Bose–Bose mixture on the kagome lattice at filling 3/4 + 1/4

Each site of the infinite kagome lattice (corner-sharing triangles) holds any number of bosons a and b, with n = n_a + n_b. A site has 4 neighbours.
H = −Σ_⟨ij⟩ K_ij + Σ u_i, with K_ij = a_i†a_j + b_i†b_j + h.c. and u = 3n_a(n_a − 1) + 3n_b(n_b − 1) − (3/2)n_a n_b.
Bound e, the lowest energy per site at mean density ⟨n_a⟩ = 3/4 and ⟨n_b⟩ = 1/4.

Bounds and percentage ranges are rounded outwards (lower ends down, upper ends up). Gaps and other percentages come from the printed numbers.

Anderson's bound writes H as a sum of overlapping cluster Hamiltonians h, each at least its lowest level. A chemical potential handles the density: replacing u by v = u + 2.3n_a + 4.8n_b shifts e by 2.925. Each h conserves N = Σ n, so small N can be diagonalized (levels at or near the minimum are rounded down, to certified floors). For the tail of large N, h is bounded by a sum of one-site floors, since ±K_ij ≤ n_i + n_j, and minimizing over the composition gives u ≥ (9/8)n² − 3n. Of the coefficients of n_a and n_b, the lower is used for n.
A bond has h = −K₁₂ + ¼(v₁ + v₂). On |a, b⟩, |ab, 0⟩ (symmetrized) it is [1.775, −2; −2, 1.4]. For N = 0…4 the lowest levels, with their (N_a, N_b), are 0, −0.4251 (1, 0), −0.421 (1, 1), −0.42 (2, 1), 0.018 (2, 2), and none is below 0.559 from there to N = 7. For whole n the floor is 0.28125n² − 1.175n ≥ n − 4.2 on each end, so h ≥ N − 8.4, which is at least −0.4 from N = 8 on. So e ≥ −2.925 + 2 × (−0.4251) ≥ −3.776.

Trial states bound e from above. The best Gutzwiller product of one-site states that was found has probabilities P(0), P(1), … ≈ 0.296, 0.458, 0.201, 0.041, 0.004, <0.001, … with |⟨a⟩| = 0.81 and |⟨b⟩| = 0.49. From its unrounded amplitudes, on-site energy 0.4941 and hopping −3.5909 give e ≤ −3.096. Products of clusters of 2 sites, holding 1/4 of the bonds, give −3.112.

In the table, a cluster's bonds first have equal weights within a class, each with its share of its ends. Then each u, n_a, n_b and bond gets its own weight. The chemical potential is optimized for every entry. Sectors up to the listed N are certified one by one, on symmetric states, which hold the lowest level by Perron–Frobenius. Gaps from the reweighted bounds to −3.112 are relative to T = 3.59, the size of the hopping energy in the cluster product.
clusters | sites | N ≤ | states in the largest sector | e ≥ (equal) | e ≥ (reweighted) | gap | seconds
bonds | 2 | 18 | 50 | −3.771 | −3.771 | 18% | 0.4
pairs of adjacent bonds | 3 | 16 | 1025 | −3.576 | −3.572 | 13% | 4
triangles | 3 | 16 | 350 | −3.562 | −3.562 | 13% | 2

At the optimum the 3-site cluster has N = 2, 3 and 4 with weights 0.25, 0.50 and 0.25, and P(n) ≈ 0.272, 0.488, 0.208, 0.031, 0.001, <0.001, …, against 0.294, 0.460, 0.202, 0.040, 0.004, <0.001, … in the cluster product. Thus −3.562 ≤ e ≤ −3.112, and the Gutzwiller bound is too high by 0.44% to 13% of T.

With the hopping scaled by s, using reweighted triangles:
s | e ≥ | Gutzwiller e ≤
1/4 | −0.937 | −0.765
1/2 | −1.733 | −1.415
3/4 | −2.627 | −2.220
5/4 | −4.518 | −4.009
3/2 | −5.487 | −4.943
2 | −7.445 | −6.850
As e is concave in s, the true hopping energy at s = 1 is at least (−7.445 + 3.112)/1 = −4.333 and at most (−3.112 + 0.937)/0.75 = −2.9.